17 free fermions in a polyomino of 15 squares

· A B · · ·
· C D · E F
G H I J K ·
L · M N O ·

A to O are unit squares. Spinless fermions fill the lowest 17 levels λₙ of the continuum −∇² in their union, which has hard walls. Bound each level and the total energy. Is Weyl's two-term formula a bound?

Bounds are rounded outwards (lower ones down, upper ones up). Gaps and percentages come from the printed numbers.

With area 15, the Li–Yau bound on the sum is 2π×17²/15 ≥ 121.0. Cutting the region into rectangles, and freeing each side that isn't entirely wall, lowers every level. A rectangle's levels are π² times the sum of (half-waves/length)² along x and y:

piece | size | hard on | levels/π²
ABCD | 2×2 | left, right, top | (1/2)² + (1/4)² = 5/16; (1/2)² + (3/4)² = 13/16; 1 + (1/4)² = 17/16; 1 + (3/4)² = 25/16; too high: (1/2)² + (5/4)² = 29/16
EF | 2×1 | left, right, top | (1/2)² + (1/2)² = 1/2; 1 + (1/2)² = 5/4; too high: (1/2)² + (3/2)² = 5/2
GL | 1×2 | left, bottom, top | (1/2)² + (1/2)² = 1/2; (1/2)² + 1 = 5/4; too high: (1/2)² + (3/2)² = 5/2
H | 1×1 | bottom | 0 + (1/2)² = 1/4; 1 + (1/2)² = 5/4; too high: 0 + (3/2)² = 9/4
IJKMNO | 3×2 | right, bottom | (1/6)² + (1/4)² = 13/144; (1/2)² + (1/4)² = 5/16; (1/6)² + (3/4)² = 85/144; (5/6)² + (1/4)² = 109/144; (1/2)² + (3/4)² = 13/16; (5/6)² + (3/4)² = 181/144; (7/6)² + (1/4)² = 205/144; too high: (1/6)² + (5/4)² = 229/144

Hard partitions raise every level:

piece | size | levels/π²
ABCD | 2×2 | (1/2)² + (1/2)² = 1/2; (1/2)² + 1 = 5/4; 1 + (1/2)² = 5/4; 1 + 1 = 2; too high: (1/2)² + (3/2)² = 5/2
EF | 2×1 | (1/2)² + 1 = 5/4; 1 + 1 = 2; too high: (3/2)² + 1 = 13/4
GL | 1×2 | 1 + (1/2)² = 5/4; 1 + 1 = 2; too high: 1 + (3/2)² = 13/4
H | 1×1 | 1 + 1 = 2; too high: 1 + 2² = 5
IJKMNO | 3×2 | (1/3)² + (1/2)² = 13/36; (2/3)² + (1/2)² = 25/36; (1/3)² + 1 = 10/9; 1 + (1/2)² = 5/4; (2/3)² + 1 = 13/9; 1 + 1 = 2; (4/3)² + (1/2)² = 73/36; (1/3)² + (3/2)² = 85/36; too high: (2/3)² + (3/2)² = 97/36

Crouzeix–Raviart levels μₙ on triangles of diameter at most h give 1/λₙ ≤ 1/μₙ + (0.1893h)² (Liu). This proves λ₂₁ ≥ 24.1, which lets the Lehmann–Goerisch method turn 20 piecewise polynomial Ritz functions into lower bounds. Level by level, there are four lower bounds and two upper ones:

n | ≥ cut | ≥ enclosing 6×4 box | ≥ Liu | ≥ Lehmann | ≤ Ritz | ≤ partitioned
1 | 0.89 | 0.89 | 2.88 | 2.92092 | 2.92094 | 3.57
2 | 2.46 | 1.71 | 3.71 | 3.72962 | 3.72963 | 4.94
3 | 3.08 | 2.74 | 5.69 | 5.75283 | 5.75286 | 6.86
4 | 3.08 | 3.08 | 7.03 | 7.11244 | 7.11247 | 10.97
5 | 4.93 | 3.56 | 8.76 | 8.92131 | 8.92138 | 12.34
6 | 4.93 | 4.93 | 9.38 | 9.54329 | 9.54336 | 12.34
7 | 5.82 | 5.00 | 10.57 | 10.71059 | 10.71065 | 12.34
8 | 7.47 | 5.82 | 11.28 | 11.40161 | 11.40166 | 12.34
9 | 8.01 | 6.64 | 11.43 | 11.58364 | 11.58369 | 12.34
10 | 8.01 | 6.85 | 12.74 | 12.89885 | 12.89891 | 14.26
11 | 10.48 | 7.47 | 13.00 | 13.19462 | 13.19469 | 19.74
12 | 12.33 | 8.01 | 15.45 | 15.69201 | 15.69214 | 19.74
13 | 12.33 | 9.32 | 16.54 | 16.83761 | 16.83774 | 19.74
14 | 12.33 | 9.93 | 17.13 | 17.40916 | 17.40927 | 19.74
15 | 12.40 | 10.14 | 18.45 | 18.82080 | 18.82157 | 19.74
16 | 14.05 | 10.48 | 19.35 | 19.73918 | 19.73922 | 20.02
17 | 15.42 | 10.96 | 19.73 | 20.09519 | 20.09578 | 23.31

Below, bracketing sums the cut and partitioned columns, and the finer Liu row and the last row sum theirs. The other rows are separate runs. Rows with a polynomial degree use Lehmann–Goerisch and Ritz, on meshes that are plain or graded towards the re-entrant corners. Liu's totals are compared with the last upper bound.

method | size | total ≥ | total ≤ | gap/upper | time
bracketing | 5 and 5 pieces | 138 | 245 | 44% | –
Liu, h = 0.50 | 336 edges | 167.9 | – | 19% | 80 ms
Liu, h = 0.13 | 5664 edges | 203.1 | – | 1.6% | 1.0 s
degree 2 | 97 functions | no bound, as Ritz value 20 is 27.10 | 223.6 | – | 7 ms
degree 3 | 235 functions | 195 | 208 | 6.3% | 30 ms
degree 3, graded | 847 functions | 203.1 | 206.8 | 1.8% | 90 ms
degree 5, graded | 4171 functions | 206.3636 | 206.3660 | 0.0012% | 0.4 s

With perimeter 24, Weyl's (15λ − 24√λ)/(4π) = n − 1/2 gives 3.35, 4.74, 6.02, 7.24, 8.41, 9.55, 10.7, 11.8, 12.9, 13.9, 15.0, 16.0, 17.1, 18.1, 19.1, 20.2, 21.2. It is over 0.6% too high for n = 1, 2, 3, 4, 8, 9, 10, 11, 12, 13, 14, 15, 16 and 17 and over 0.6% too low for n = 5, so it bounds the levels from neither side. Its total is 215.